From DG towards DQG, one inequality at a time: CBi at 3.5 Å, (9e, 8o)

The bond is stretched from 2.07 to 3.5 Å. H is the Coulomb Hamiltonian of 9 electrons in the 8 natural orbitals of a ²B₂ CASSCF/def2-SVP (core potential on Bi) solution, with 10 inner orbitals (5 a₁, 1 a₂, 2 b₁, 2 b₂) kept full. This finite model is defined by its integrals in double precision, and its lower bounds say nothing about the continuum.

Orbitals (C2v labels; main atomic weights):
1 (a₁): Bi 6sσ
2 (a₁): C 2sσ
3 (a₁): σ; C 2p 50%, Bi 6p 50%
4 (b₁): π; Bi 6p 50%, C 2p 50%
5 (b₂): Bi 6pπ
6 (b₁): π*; C 2p 50%, Bi 6p 50%
7 (a₁): σ*; C 2p 49%, Bi 6p 49%
8 (b₂): C 2pπ

The determinant Φ with occupations |22221000⟩ and unpaired spins up lies at −250.9747 hartree. E is H's lowest doublet eigenvalue, in millihartree (mEh) from there, and −E will be called the correlation energy. Starting from the DG lower bound, how much does each short violated inequality of type Q buy?

Energy bounds are rounded outwards (lower ones down, upper ones up). The gaps and percentages that follow come from the printed numbers.

⟨H⟩ is linear in the one- and two-electron density matrices (the moments), so its minimum under conditions that every state obeys is a lower bound, here certified in interval arithmetic. The minimizing moments are called the optimum. With annihilators a, occupations n = a†a and their total N, ⟨B†B⟩ ≥ 0 for any linear combination B of monomials aa (D), a†a† (Q) or a†a (G). With S_z = S = 1/2, the sum rules are ⟨X(N↑ − 5)⟩ = ⟨X(N↓ − 4)⟩ = ⟨XS₊⟩ = 0 for X = 1 or a†a.

Full CI (588 ²B₂ functions) gives a state Ψ with the leading weights |22221000⟩ 0.243, |22201200⟩ 0.173, |22211100⟩ 0.131, |22111110⟩ 0.123, |22021020⟩ 0.079, |22001220⟩ 0.067 and occupations 1.999, 1.952, 1.364, 1.098, 1.000, 0.902, 0.636, 0.049. With such a weight, Φ may lie well above the Hartree–Fock determinant, which would make relative gaps look smaller. Another doublet lies only about 16 mEh higher, so an optimum may resemble a mixture of states more than Ψ. Ψ proves E ≤ −276.80 and is numerically exact, so a lower bound's gap to that is its own slack. DG gives E ≥ −340.0, a gap of 23% of the correlation energy, and DQG gives E ≥ −293.36 (6.0%, in 1.1 s). Each step below finds a few monomials that expose a violation in the last optimum, imposes the condition on all their combinations (a small block of its matrix), and minimizes again. Progress is given as a share of the way from DG to DQG. Moments are uncertified, and those of the DG optimum include the occupations 1.968, 1.865, 1.364, 1.130, 1.007, 0.828, 0.539, 0.299.

Step 1. The optimum violates Q on orbitals 1 [Bi 6sσ] and 5 [Bi 6pπ]. Take B₁ = a†₁↑a†₁↓ and B₂ = a†₅↑a†₅↓.
rounded mean of | Ψ | DG
B₁†B₁ = (1−n₁↑)(1−n₁↓) = 1 − n₁↑ − n₁↓ + n₁↑n₁↓ | 0.000 | 0.016
B₂†B₂ = (1−n₅↑)(1−n₅↓) = 1 − n₅↑ − n₅↓ + n₅↑n₅↓ | 0.000 | 0.007
B₁†B₂ = a₁↓a₁↑a†₅↑a†₅↓ = a†₅↑a†₅↓a₁↓a₁↑ | 0.000 | −0.058
In the last column the cross term's size exceeds the Cauchy–Schwarz limit √(0.016×0.007) = 0.011. For B = B₁ + B₂, ⟨B†B⟩ = 0.016 + 0.007 − 2×0.058 = −0.093, against 0.000 in Ψ. Then E ≥ −338.2, up by 1.8, and 3.9% of the way.

Step 2. The optimum violates Q on orbitals 2 [C 2sσ], 4 [π] and 6 [π*]. Take B₁ = a†₄↑a†₆↓, B₂ = a†₄↓a†₆↑ and B₃ = a†₂↑a†₂↓.
rounded mean of | Ψ | after step 1
B₁†B₁ = (1−n₄↑)(1−n₆↓) = 1 − n₄↑ − n₆↓ + n₄↑n₆↓ | 0.051 | 0.076
B₂†B₂ = (1−n₄↓)(1−n₆↑) = 1 − n₄↓ − n₆↑ + n₄↓n₆↑ | 0.052 | 0.075
B₃†B₃ = (1−n₂↑)(1−n₂↓) = 1 − n₂↑ − n₂↓ + n₂↑n₂↓ | 0.024 | 0.066
B₁†B₂ = a₆↓a₄↑a†₄↓a†₆↑ = a†₄↓a†₆↑a₆↓a₄↑ | 0.051 | 0.043
B₁†B₃ = a₆↓a₄↑a†₂↑a†₂↓ = a†₂↑a†₂↓a₆↓a₄↑ | 0.001 | 0.070
B₂†B₃ = a₆↑a₄↓a†₂↑a†₂↓ = a†₂↑a†₂↓a₆↑a₄↓ | 0.001 | −0.062
For B = B₁ − B₂ − B₃, the last column gives ⟨B†B⟩ = 0.076 + 0.075 + 0.066 − 2×0.043 − 2×0.070 − 2×0.062 = −0.133, against 0.025 in Ψ. Then E ≥ −338.0, up by 0.2, and 4.3% of the way.

Step 3. The optimum violates Q on orbitals 2 [C 2sσ], 4 [π] and 6 [π*]. Take B₁ = a†₆↑a†₆↓, B₂ = a†₄↑a†₄↓ and B₃ = a†₂↑a†₂↓.
rounded mean of | Ψ | after step 2
B₁†B₁ = (1−n₆↑)(1−n₆↓) = 1 − n₆↑ − n₆↓ + n₆↑n₆↓ | 0.394 | 0.444
B₂†B₂ = (1−n₄↑)(1−n₄↓) = 1 − n₄↑ − n₄↓ + n₄↑n₄↓ | 0.296 | 0.273
B₃†B₃ = (1−n₂↑)(1−n₂↓) = 1 − n₂↑ − n₂↓ + n₂↑n₂↓ | 0.024 | 0.066
B₁†B₂ = a₆↓a₆↑a†₄↑a†₄↓ = a†₄↑a†₄↓a₆↓a₆↑ | −0.341 | −0.302
B₁†B₃ = a₆↓a₆↑a†₂↑a†₂↓ = a†₂↑a†₂↓a₆↓a₆↑ | −0.003 | −0.122
B₂†B₃ = a₄↓a₄↑a†₂↑a†₂↓ = a†₂↑a†₂↓a₄↓a₄↑ | 0.003 | −0.075
For B = B₁ + B₂ + B₃, the last column gives ⟨B†B⟩ = 0.444 + 0.273 + 0.066 − 2×0.302 − 2×0.122 − 2×0.075 = −0.215, against 0.032 in Ψ. Then E ≥ −336.2, up by 1.8, and 8.1% of the way.

Step 4. The optimum violates Q on orbitals 2 [C 2sσ], 3 [σ] and 7 [σ*]. Take B₁ = a†₂↑a†₂↓ and B₂ = a†₃↑a†₇↓.
rounded mean of | Ψ | after step 3
B₁†B₁ = (1−n₂↑)(1−n₂↓) = 1 − n₂↑ − n₂↓ + n₂↑n₂↓ | 0.024 | 0.066
B₂†B₂ = (1−n₃↑)(1−n₇↓) = 1 − n₃↑ − n₇↓ + n₃↑n₇↓ | 0.041 | 0.057
B₁†B₂ = a₂↓a₂↑a†₃↑a†₇↓ = a†₃↑a†₇↓a₂↓a₂↑ | −0.002 | −0.093
In the last column the cross term's size exceeds the Cauchy–Schwarz limit √(0.066×0.057) = 0.061. For B = B₁ + B₂, ⟨B†B⟩ = 0.066 + 0.057 − 2×0.093 = −0.063, against 0.061 in Ψ. Then E ≥ −336.0, up by 0.2, and 8.6% of the way.

Step 5. The optimum violates Q on orbitals 1 [Bi 6sσ] and 8 [C 2pπ]. For B = a†₁↓a†₈↑, B†B = (1−n₁↓)(1−n₈↑) = 1 − n₁↓ − n₈↑ + n₁↓n₈↑ has the rounded mean 0.000 in Ψ, but −0.022 in that optimum. Then E ≥ −335.7, up by 0.3, and 9.2% of the way.

Step 6. The optimum violates Q on orbitals 2 [C 2sσ], 3 [σ] and 7 [σ*]. Take B₁ = a†₇↑a†₇↓, B₂ = a†₃↑a†₃↓ and B₃ = a†₂↑a†₂↓.
rounded mean of | Ψ | after step 5
B₁†B₁ = (1−n₇↑)(1−n₇↓) = 1 − n₇↑ − n₇↓ + n₇↑n₇↓ | 0.562 | 0.682
B₂†B₂ = (1−n₃↑)(1−n₃↓) = 1 − n₃↑ − n₃↓ + n₃↑n₃↓ | 0.197 | 0.194
B₃†B₃ = (1−n₂↑)(1−n₂↓) = 1 − n₂↑ − n₂↓ + n₂↑n₂↓ | 0.024 | 0.066
B₁†B₂ = a₇↓a₇↑a†₃↑a†₃↓ = a†₃↑a†₃↓a₇↓a₇↑ | −0.332 | −0.317
B₁†B₃ = a₇↓a₇↑a†₂↑a†₂↓ = a†₂↑a†₂↓a₇↓a₇↑ | −0.012 | −0.145
B₂†B₃ = a₃↓a₃↑a†₂↑a†₂↓ = a†₂↑a†₂↓a₃↓a₃↑ | 0.008 | −0.018
For B = B₁ + 2B₂ + 2B₃, the last column gives ⟨B†B⟩ = 0.682 + 4×0.194 + 4×0.066 − 4×0.317 − 4×0.145 − 8×0.018 = −0.270, against 0.134 in Ψ. Then E ≥ −335.4, up by 0.3, and 9.9% of the way.

Step 7. The optimum violates Q on orbitals 2 [C 2sσ], 3 [σ] and 7 [σ*]. Take B₁ = a†₃↓a†₇↑, B₂ = a†₃↑a†₇↓ and B₃ = a†₂↑a†₂↓.
rounded mean of | Ψ | after step 6
B₁†B₁ = (1−n₃↓)(1−n₇↑) = 1 − n₃↓ − n₇↑ + n₃↓n₇↑ | 0.041 | 0.114
B₂†B₂ = (1−n₃↑)(1−n₇↓) = 1 − n₃↑ − n₇↓ + n₃↑n₇↓ | 0.041 | 0.083
B₃†B₃ = (1−n₂↑)(1−n₂↓) = 1 − n₂↑ − n₂↓ + n₂↑n₂↓ | 0.024 | 0.067
B₁†B₂ = a₇↑a₃↓a†₃↑a†₇↓ = a†₃↑a†₇↓a₇↑a₃↓ | 0.040 | 0.008
B₁†B₃ = a₇↑a₃↓a†₂↑a†₂↓ = a†₂↑a†₂↓a₇↑a₃↓ | −0.002 | 0.092
B₂†B₃ = a₇↓a₃↑a†₂↑a†₂↓ = a†₂↑a†₂↓a₇↓a₃↑ | −0.002 | −0.075
For B = B₁ − B₂ − B₃, the last column gives ⟨B†B⟩ = 0.114 + 0.083 + 0.067 − 2×0.008 − 2×0.092 − 2×0.075 = −0.086, against 0.026 in Ψ. Then E ≥ −334.6, up by 0.8, and 12% of the way.

Step 8. The optimum violates Q on orbitals 2 [C 2sσ] and 8 [C 2pπ]. Take B₁ = a†₈↑a†₈↓ and B₂ = a†₂↑a†₂↓.
rounded mean of | Ψ | after step 7
B₁†B₁ = (1−n₈↑)(1−n₈↓) = 1 − n₈↑ − n₈↓ + n₈↑n₈↓ | 0.975 | 0.642
B₂†B₂ = (1−n₂↑)(1−n₂↓) = 1 − n₂↑ − n₂↓ + n₂↑n₂↓ | 0.024 | 0.067
B₁†B₂ = a₈↓a₈↑a†₂↑a†₂↓ = a†₂↑a†₂↓a₈↓a₈↑ | −0.151 | −0.249
In the last column the cross term's size exceeds the Cauchy–Schwarz limit √(0.642×0.067) = 0.207. For B = B₁ + 2B₂, ⟨B†B⟩ = 0.642 + 4×0.067 − 4×0.249 = −0.086, against 0.467 in Ψ. Then E ≥ −333.4, up by 1.2, and 14% of the way.

Step 9. The optimum violates Q on orbitals 1 [Bi 6sσ], 3 [σ] and 7 [σ*]. Take B₁ = a†₃↓a†₇↑ and B₂ = a†₁↑a†₁↓.
rounded mean of | Ψ | after step 8
B₁†B₁ = (1−n₃↓)(1−n₇↑) = 1 − n₃↓ − n₇↑ + n₃↓n₇↑ | 0.041 | 0.117
B₂†B₂ = (1−n₁↑)(1−n₁↓) = 1 − n₁↑ − n₁↓ + n₁↑n₁↓ | 0.000 | 0.017
B₁†B₂ = a₇↑a₃↓a†₁↑a†₁↓ = a†₁↑a†₁↓a₇↑a₃↓ | −0.002 | −0.066
For B = B₁ + 2B₂, the last column gives ⟨B†B⟩ = 0.117 + 4×0.017 − 4×0.066 = −0.079, against 0.033 in Ψ. Then E ≥ −333.3, up by 0.1, and 14% of the way.

Step 10. The optimum violates Q on orbitals 1 [Bi 6sσ], 3 [σ] and 7 [σ*]. Take B₁ = a†₇↑a†₇↓, B₂ = a†₃↑a†₃↓ and B₃ = a†₁↑a†₁↓.
rounded mean of | Ψ | after step 9
B₁†B₁ = (1−n₇↑)(1−n₇↓) = 1 − n₇↑ − n₇↓ + n₇↑n₇↓ | 0.562 | 0.684
B₂†B₂ = (1−n₃↑)(1−n₃↓) = 1 − n₃↑ − n₃↓ + n₃↑n₃↓ | 0.197 | 0.212
B₃†B₃ = (1−n₁↑)(1−n₁↓) = 1 − n₁↑ − n₁↓ + n₁↑n₁↓ | 0.000 | 0.016
B₁†B₂ = a₇↓a₇↑a†₃↑a†₃↓ = a†₃↑a†₃↓a₇↓a₇↑ | −0.332 | −0.287
B₁†B₃ = a₇↓a₇↑a†₁↑a†₁↓ = a†₁↑a†₁↓a₇↓a₇↑ | −0.008 | −0.109
B₂†B₃ = a₃↓a₃↑a†₁↑a†₁↓ = a†₁↑a†₁↓a₃↓a₃↑ | 0.004 | −0.022
For B = B₁ + B₂ + 2B₃, the last column gives ⟨B†B⟩ = 0.684 + 0.212 + 4×0.016 − 2×0.287 − 4×0.109 − 4×0.022 = −0.138, against 0.079 in Ψ. Then E ≥ −332.5, up by 0.8, and 16% of the way.

Some later steps, taken in the same way:
step | type | the block's lowest eigenvalue | E ≥ | of the way | gap over −E
15 | Q | −0.017 | −328.1 | 26% | 19%
20 | Q | −0.0041 | −325.2 | 32% | 17%
30 | Q | −0.0062 | −324.6 | 33% | 17%
40 | Q | −0.0028 | −324.5 | 33% | 17%

At step 10, withdrawing the block of step 1, 2, 3, 4, 5, 6, 7, 8, 9 or 10 would cost 2.2, 3.3, 3.1, under 0.1, 0.3, 1.4, 1.4, 1.2, 0.7 or 0.8 mEh. After step 40, the whole matrix still has an eigenvalue of −0.10 in Q.